The third gap of the optical superlattice −2 cos 4x − 1.5 cos 6x

An atom on the infinite line has H = −d²/dx² + V with V = −2 cos 4x − 1.5 cos 6x, of period π, in recoil units. Bound the gap between bands 3 and 4.

Bounds are rounded outwards (lower ones down, upper ones up). Percentages, and bounds on the gap for this V, come from the printed numbers.

V is even, so by Floquet theory gap n lies between the levels aₙ and bₙ that grow out of cos nx and sin nx. Here they are a₃ and b₃, of antiperiod π. Adding the amplitudes gives V ≥ v = −3.5.

a₃ is the second level among cos x, cos 3x, cos 5x, …, where
V cos x = −cos 3x − 1.75 cos 5x − 0.75 cos 7x
V cos 3x = −cos x − 0.75 cos 3x − cos 7x − 0.75 cos 9x
V cos 5x = −1.75 cos x − cos 9x − 0.75 cos 11x
Twice the mean of f(H − E)g, for f and g up to cos 5x, is the matrix

  [1 − E, −1, −1.75]
  [−1, 8.25 − E, 0]
  [−1.75, 0, 25 − E]

At E = 8.383 its pivots in Gaussian elimination (exact in sign) are −7.38, 0.00245 and −5.94. As two are negative, min–max gives a₃ < 8.383. On the omitted waves H − E ≥ q² + v − E, where q ≥ 7 is the wave number. So the Schur complement is at least the matrix minus Σ uuᵀ/(q² + v − E), with u each wave's column of couplings. For the lower bound take E = 8.353:

omitted | u | denominator
cos 7x | (−0.75, −1, 0) | 49 − 3.5 − 8.353 = 37.147
cos 9x | (0, −0.75, −1) | 81 − 3.5 − 8.353 = 69.147
cos 11x | (0, 0, −0.75) | 121 − 3.5 − 8.353 = 109.147

The entries that change are
(1, 1): −7.353 − 0.5625/37.147 ≈ −7.3681425
(1, 2): −1 − 0.75/37.147 ≈ −1.0201901
(2, 2): −0.103 − 1/37.147 − 0.5625/69.147 ≈ −0.1380549
(2, 3): 0 − 0.75/69.147 ≈ −0.0108465
(3, 3): 16.647 − 1/69.147 − 0.5625/109.147 ≈ 16.6273845

The pivots become −7.37, 0.00320 and 0.303. As only one is negative, a₃ ≥ 8.353.

b₃ is the second level among sin x, sin 3x, sin 5x, …, where
V sin x = sin 3x − 0.25 sin 5x − 0.75 sin 7x
V sin 3x = sin x + 0.75 sin 3x − sin 7x − 0.75 sin 9x
V sin 5x = −0.25 sin x − sin 9x − 0.75 sin 11x
Up to sin 5x the matrix is

  [1 − E, 1, −0.25]
  [1, 9.75 − E, 0]
  [−0.25, 0, 25 − E]

At E = 9.863 its pivots are −8.86, −0.000171 and 19.8. As two are negative, b₃ < 9.863. For the lower bound take E = 9.822:

omitted | u | denominator
sin 7x | (−0.75, −1, 0) | 49 − 3.5 − 9.822 = 35.678
sin 9x | (0, −0.75, −1) | 81 − 3.5 − 9.822 = 67.678
sin 11x | (0, 0, −0.75) | 121 − 3.5 − 9.822 = 107.678

The entries that change are
(1, 1): −8.822 − 0.5625/35.678 ≈ −8.83776602
(1, 2): 1 − 0.75/35.678 ≈ 0.97897864
(2, 2): −0.072 − 1/35.678 − 0.5625/67.678 ≈ −0.10833989
(2, 3): 0 − 0.75/67.678 ≈ −0.01108189
(3, 3): 15.178 − 1/67.678 − 0.5625/107.678 ≈ 15.15800024

The pivots become −8.84, 0.000104 and 0.668. As only one is negative, b₃ ≥ 9.822.

So 1.439 ≤ b₃ − a₃ ≤ 1.51. With other numbers of waves in each sector:

waves | a₃ | b₃ | uncertainty/gap | time
2 | [8.351, 8.386] | [9.822, 9.863] | 5.2% | 5 ms
3 | [8.353, 8.383] | [9.822, 9.863] | 4.8% | 2 ms
4 | [8.3548, 8.3626] | [9.8248, 9.8332] | 1.1% | 2 ms
5 | [8.3552585, 8.3552646] | [9.825295, 9.825310] | 0.0014% | 2 ms
6 | [8.3552585, 8.3552634] | [9.8252956, 9.8253022] | 0.00078% | 2 ms

The gap therefore lies in [1.4700322, 1.4700437]. Against b₃ ≈ 9.82530, the upper bound from three waves, 9.86278, is 0.03748 too high and the lower one, 9.82200, is 0.00330 too low. Using the smallest denominator throughout would leave it 0.01071 too low. Aronszajn's projection of V − v on the same waves leaves it 0.00286 too low.

Perturbatively, a₃ − b₃ is about twice the amplitude for scattering from wave number −3 to 3. Keeping only forward steps:
−3 → 3: −0.75
Twice that is about −1.50, which is 1.02 times the true value.

Changing one amplitude:

amplitude of cos 6x | a₃ − b₃
1.5 | [1.47, 1.48]
0 | 0, as the period shortens
−0.75 | [−0.736, −0.735]
−1.5 | [−1.48, −1.47]
−3 | [−2.94, −2.93]
−4.5 | [−4.41, −4.40]